Weighted clusters for the mixed-field Ising antiferromagnet on the bilayer star lattice, J = (1, 1, 1), g = 2, h = 2

Spins 1/2 with Pauli matrices X, Y, Z sit on the infinite bilayer star lattice. Its 2D cell has twelve sites (A1 to A12), and A5(0,−1) is A5 shifted by (0,−1) cells. Each cell's 24 bonds form three symmetry classes:
class 1, J₁ = 1: A1–A3, A1–A12, A2–A7, A2–A9, A3–A12, A4–A5, A4–A8, A5–A8, A6–A10, A6–A11, A7–A9, A10–A11 (in a layer, making triangles)
class 2, J₂ = 1: A1–A5(0,−1), A2–A6(0,−1), A3–A4, A7–A11(−1,0), A8–A12(1,0), A9–A10 (in a layer, making dimers)
class 3, J₃ = 1: A1–A2, A3–A9, A4–A10, A5–A6, A7–A12, A8–A11 (rungs, making dimers)
H = Σ J ZᵢZⱼ − h Σ Xᵢ − g Σ Zᵢ counts each bond once, with g = 2 and h = 2. Bound the ground-state energy per site, e.

Bounds are rounded outwards (lower ones down, upper ones up). Gaps and percentages come from the printed numbers.

Let z₁, z₂, z₃ be the means of ⟨ZZ⟩ over each class, x that of ⟨X⟩ over the sites and m that of ⟨Z⟩ over the sites. Then e = z₁ + 0.5 z₂ + 0.5 z₃ − 2x − 2m. A site's X term anticommutes with its half of its bonds plus its Z term, of norm 4. Their squares add, so e ≥ −√(2² + 4²) ≥ −4.4722.

Any state bounds e from above. These repeat a unit along the given cell vectors, perhaps with commuting or disjoint gates on top, so that interval arithmetic can evaluate them on the infinite lattice.
optimized unit | repeated by | e ≤
twelve unentangled spins | (1,0) (0,1) | −2.3706
twelve spins with 24 commuting gates exp(−iθSᶻSᶻ), one a bond, in local axes | (1,0) (0,1) | −2.4851
one 12-site cluster | (1,0) (0,1) | −2.4800
two 12-site clusters joined by four 4-site gates | (1,0) (1,−2) | −2.5136

For Anderson's cluster bound, spread one cell's total couplings, 12 for z₁, 6 for z₂, 6 for z₃, −24 for x and −24 for m, over the matching terms in a cluster, to make an operator W. Averaged over its symmetry copies, ⟨W⟩ = 12e in the ground state, so e ≥ λ/12 for its lowest eigenvalue λ. The weights can be tuned, and other terms added with weights that cancel over equivalent places, since neither changes that average. These are five of 36 clusters tried with tuned weights, each the best trade-off of bound and simplicity in its size range, except IV, picked as a weaker contrast:
I, A1 with its four neighbours and one further site: A1, A5(0,−1), A2, A6(0,−1), A3, A12
II, a square with two of its six neighbours and two further sites: A1, A2, A7, A12, A3, A9, A4, A10
III, a square with its six neighbours: A1, A2, A7, A12, A3, A9, A5(0,−1), A6(0,−1), A8(−1,0), A11(−1,0)
IV, a class-2 bond with four of its six neighbours and four further sites: A1, A5(0,−1), A3, A12, A4(0,−1), A8(0,−1), A7, A9, A10(0,−1), A11(0,−1)
V, a class-1 triangle with its six neighbours and three further sites: A1, A3, A12, A2, A7, A9, A4, A5(0,−1), A8(−1,0), A10, A6(0,−1), A11(−1,0)

The table has certified lower bounds on e, with the number of free weights in brackets. The gap is from a row's best bound to the best trial state's energy, relative to that energy's magnitude, 2.5136.
cluster | sites | bonds by class | equal weights | tuned weights | added pair terms | added three-site terms | gap | seconds
I | 6 | 3+2+2 | −2.7542 | −2.5739 (11) | −2.5465 (32) | −2.5451 (78) | 1.3% | 0.6
II | 8 | 6+2+4 | −2.6196 | −2.5531 (7) | −2.5386 (24) | −2.5368 (84) | 0.92% | 2
III | 10 | 6+4+5 | −2.6119 | −2.5370 (7) | −2.5285 (34) | not run | 0.59% | 2
IV | 10 | 8+1+4 | −2.7497 | −2.5980 (6) | −2.5878 (30) | −2.5862 (160) | 2.9% | 22
V | 12 | 6+6+6 | −2.6310 | −2.5288 (3) | −2.5280 (8) | not run | 0.57% | 5
On V, tuned weights close 87% of the gap from −2.6310 and added pair terms 0.68%. The 8 sites of II beat the 10 of IV by 0.0494.

Number the sites of V from 1 to 12. Each row's terms share its weight evenly.
for | terms | equal weight | mean in a ground state of that W | tuned weight
z₁ | 1–2, 1–3, 2–3, 4–5, 4–6, 5–6 | 12 | −0.229 | 12
z₂ | 1–8, 2–7, 3–9, 4–11, 5–12, 6–10 | 6 | −0.115 | 6
z₃ | 1–4, 2–6, 3–5 | 3 | −0.296 | 6.1
z₃ | 7–10, 8–11, 9–12 | 3 | 0.089 | −0.1
x | 1, 2, 3, 4, 5, 6 | −12 | 0.817 | −23.1
x | 7, 8, 9, 10, 11, 12 | −12 | 0.837 | −0.9
m | 1, 2, 3, 4, 5, 6 | −12 | 0.169 | −21.5
m | 7, 8, 9, 10, 11, 12 | −12 | 0.469 | −2.5
Equal weights let m be 0.169 on site 1 but 0.469 on the equivalent site 7. Tuning gives these two terms the weights −3.6 and −0.42, and both means become 0.264 in a mixture of the tuned W's lowest states. With these rounded weights, interval Cholesky factorization proves W ≥ −30.3455, so e ≥ −2.5288.

The best lower bound is the table's entry for V with added pair terms, whose certificate isn't printed. So −2.5280 ≤ e ≤ −2.5136, which is 0.1430 to 0.1574 below the unentangled state's −2.3706. Diagonalizing 12 sites with periods (1,0) (0,1) gives an uncertified −2.5279.
uncertified mean | optimum of cluster V | best trial state | difference × coefficient in e
z₁ | −0.1077 | −0.0811 | 0.0266
z₂ | −0.1922 | −0.1355 | 0.0284
z₃ | −0.1920 | −0.1627 | 0.0147
x | 0.8505 | 0.8687 | −0.0364
m | 0.2636 | 0.2731 | −0.0190
The last column adds up to 0.0143, which differs from cluster V's gap of 0.0144 owing to rounding.

Retuning cluster III, without added terms, at other values of h gives these bounds, beside some of its uncertified means:
h | e ≥ | x
0.5 | −1.5167 | 0.46
1 | −1.7871 | 0.62
1.5 | −2.1340 | 0.76
2.5 | −2.9720 | 0.89
3 | −3.4244 | 0.92
4 | −4.3570 | 0.94
Used as a trial state at another h, the original ground state has energy e + (−x)(h − 2), which can't be below that row's bound. Since e ≤ −2.5136, h = 3 gives x ≤ (−3.4244 + 2.5136)/(−1) ≤ 0.911 and h = 1.5 gives x ≥ (−2.1340 + 2.5136)/0.5 ≥ 0.759.